Inner projections for two particles on a sphere, with van der Waals repulsion

Two spin-½ fermions on the surface of a sphere in ℝ³ have H = −½(∇₁² + ∇₂²) + V, with V = 8/r⁶ along the chord r, for unit radius. E is the second level of symmetry ³Pᵉ, whose states are functions of r times x₁y₂ − x₂y₁.

Bounds are rounded outwards (lower ones down, upper ones up). Gaps come from the printed numbers.

Write the state as f(r) times the free state with orbital momenta 1 and 1. On f, H = 2 + K + V, and means ⟨…⟩ have the weight r³(4 − r²) on [0, 2]. Here Krᵏ = ¼k(k + 6) rᵏ − k(k + 2) rᵏ⁻², so Kr = −3/r + (7/4)r, Kr² = −8 + 4r² and Kr³ = −15r + (27/4)r³. Its levels are 0, 4, 10, 18, … ⟨Krᵏ⟩ = 0 and ⟨r⟩ = 48/35 give ⟨r⁻¹⟩ = 4/5, ⟨r²⟩ = 2, ⟨r³⟩ = 64/21, ⟨r⁴⟩ = 24/5, ⟨r⁵⟩ = 256/33, ⟨r⁶⟩ = 64/5, ⟨r⁷⟩ = 3072/143, ⟨r⁸⟩ = 256/7, ⟨r⁹⟩ = 4096/65, ⟨r¹⁰⟩ = 768/7, ⟨r¹¹⟩ = 16384/85 and ⟨r¹²⟩ = 1024/3.

Schwarz's inequality gives V ≥ |g⟩⟨g|/⟨g²/V⟩ for any g. Choosing g = (K − ε)f makes this weaker repulsion solvable: it lifts as many of K's levels above ε as the quadratic form G = ⟨fg⟩ + ⟨g²/V⟩ has negative directions. Try f = 1 − (1/2)r², with Kf = 4 − 2r² and 1/V = r⁶/8:
⟨f²⟩ = ⟨1 − r² + (1/4)r⁴⟩ = 1 − 2 + 6/5 = 1/5
⟨r⁶f²⟩ = ⟨r⁶ − r⁸ + (1/4)r¹⁰⟩ = 64/5 − 256/7 + 192/7 = 128/35.
So G = (16/35)(ε − 4)² − (1/5)(ε − 4), negative from 4.000 to 4.438. Hence E − 2 ≥ 4.437.

At ε = 8.256, one of two levels must be lifted:
f = 1 − 6.5821r + 10.845r² − 4.3838r³
g = 19.7463/r − 95.016 + 108.5801426r − 46.15632r² + 6.6020028r³
⟨fg⟩ ≈ −1.86259
⟨g²/V⟩ ≈ 1.86156.
G ≈ −0.00103 < 0, so E − 2 ≥ 8.256. Bazley's projection on 2, 3, 4, 8 and 16 of K's eigenfunctions gives 5.584, 8.071, 8.172, 8.3078 and 8.312037.

Building f from the first n of 1, r, r², …, with Rayleigh–Ritz in r², r³, r⁴, …, encloses E − 2. Gaps are relative to V's shift of this level, about 4.31.
n | lower | upper | gap | time
3 | 6.67 | 8.53 | 43% | 20 ms
4 | 8.25 | 8.52 | 6.3% | 20 ms
6 | 8.280 | 8.333 | 1.2% | 30 ms
8 | 8.3087 | 8.3147 | 0.14% | 30 ms
12 | 8.31182 | 8.31233 | 0.012% | 70 ms
16 | 8.312069 | 8.312094 | 0.00058% | 0.12 s
24 | 8.312078179 | 8.312078271 | 2.1×10⁻⁶% | 0.25 s
So 10.312078179 ≤ E ≤ 10.312078271.